Proving the ground-state spin of a seven-site cluster with 13 bonds as the repulsion varies

The seven sites have one orbital each, and the 13 bonds are 1–2–3–4–5–6, 1–3, 1–4, 2–4, 2–5, 2–6, 2–7, 4–6 and 4–7. The Hamiltonian is H = −t Σ hᵢⱼ + U Σ nᵢ↑nᵢ↓, where hᵢⱼ = Σσ (c†ᵢσ cⱼσ + h.c.) hops along a bond. Here t = −1, so energies are in units of |t|.

E(S) is the finite model's lowest energy with six electrons and total spin S. Which spin is lowest at each point of 6 ≤ U ≤ 24?

Lower bounds are rounded down, intervals where the spin is proved are rounded inwards, and those that contain a crossing outwards. Percentages come from the printed intervals.

The one-electron levels are −2.297, −1 (three times), 0.213, 1 and 4.084, so six free electrons leave an open shell, with four in the three orbitals at −1. Values on a grid prove nothing in between, but each E is a minimum of functions linear in U, and so is concave. It therefore lies above the chord through any two lower bounds, between their points, and below the straight line ⟨H(U)⟩ of any one trial state, whose slope is that state's number of doubly occupied sites. The lower bounds below come from verified Cholesky factorizations (the numbers of multiplets are 490 for S = 0, 588 for S = 1 and 140 for S = 2; 1.1 s in all), and the lines from the lowest state at each point, rounded upwards.

U | E(0) ≥ | line above E(0) | E(1) ≥ | line above E(1) | E(2) ≥ | line above E(2) | other spins ≥
6 | −5.0122 | −6.0873 + 0.1793U | −4.9411 | −5.9394 + 0.1665U | −4.7643 | −5.7128 + 0.1582U | −4.0839
8 | −4.7153 | −5.6951 + 0.1225U | −4.6756 | −5.5179 + 0.1053U | −4.5289 | −5.2222 + 0.0867U | −4.0839
10 | −4.5078 | −5.3853 + 0.0878U | −4.5021 | −5.2159 + 0.0714U | −4.3930 | −4.9244 + 0.0532U | −4.0839
10.5 | −4.4655 | −5.3188 + 0.0813U | −4.4679 | −5.1544 + 0.0654U | −4.3678 | −4.869 + 0.0478U | −4.0839
12 | −4.3561 | −5.1413 + 0.0655U | −4.3837 | −4.9595 + 0.048U | −4.3059 | −4.7333 + 0.0357U | −4.0839
16 | −4.1514 | −4.7903 + 0.04U | −4.2369 | −4.6852 + 0.0281U | −4.2015 | −4.5073 + 0.0192U | −4.0839
20 | −4.0207 | −4.5545 + 0.0267U | −4.1463 | −4.512 + 0.0183U | −4.1426 | −4.3332 + 0.0096U | −4.0839
24 | −3.9305 | −4.3872 + 0.0191U | −4.0850 | −4.3932 + 0.0129U | −4.1108 | −4.2697 + 0.0067U | −4.0839

The lines above E(1) from U = 16 and 20 meet at U ≈ 17.673, at a height of −4.1886. The nearest rival chord, under E(2), is at −4.1769 there and clears both ends too, so S = 1 on that whole interval. Between U = 10 and 10.5, the chord under E(1) minus the line −5.3853 + 0.0878U above E(0) goes from 0.0052 to −0.0045, which gives S = 0 from 10 up to 10.268. Between U = 20 and 24, the chord under E(2) minus the line −4.512 + 0.0183U above E(1) goes from 0.0034 to −0.0380, which gives S = 1 from 20 up to 20.32. Between U = 24 and 20, the chord under E(1) minus the line −4.2697 + 0.0067U above E(2) goes from 0.0239 to −0.0106, which gives S = 2 from 24 down to 21.229. The points were chosen one at a time, each near the middle of a long stretch that was still open. Using every interval's chords and the lines from its two ends, they decide this much:

point added | proved | share of the range left open
6 and 24 | S = 0 on (6, 6.53); S = 2 on (23.42, 24) | 94%
16 | S = 0 on (6, 6.64); S = 1 on (14.79, 18.03); S = 2 on (22.06, 24) | 68%
12 | S = 0 on (6, 6.81); S = 1 on (11.56, 18.03); S = 2 on (22.06, 24) | 49%
8 | S = 0 on (6, 8.79); S = 1 on (11.35, 18.03); S = 2 on (22.06, 24) | 37%
20 | S = 0 on (6, 8.79); S = 1 on (11.35, 20.32); S = 2 on (20.9, 24) | 17%
10 | S = 0 on (6, 10.18); S = 1 on (11.02, 20.32); S = 2 on (20.9, 24) | 7.9%
10.5 | S = 0 on (6, 10.28); S = 1 on (10.39, 20.32); S = 2 on (20.9, 24) | 3.8%

The singlet and the triplet cross somewhere in 10.28 ≤ U ≤ 10.39. At U = 10.5 their lines' slopes are 0.0813 and 0.0654, so raising U favours the triplet. The triplet and the quintet cross somewhere in 20.32 ≤ U ≤ 20.90. At U = 20 their lines' slopes are 0.0183 and 0.0096, so raising U favours the quintet.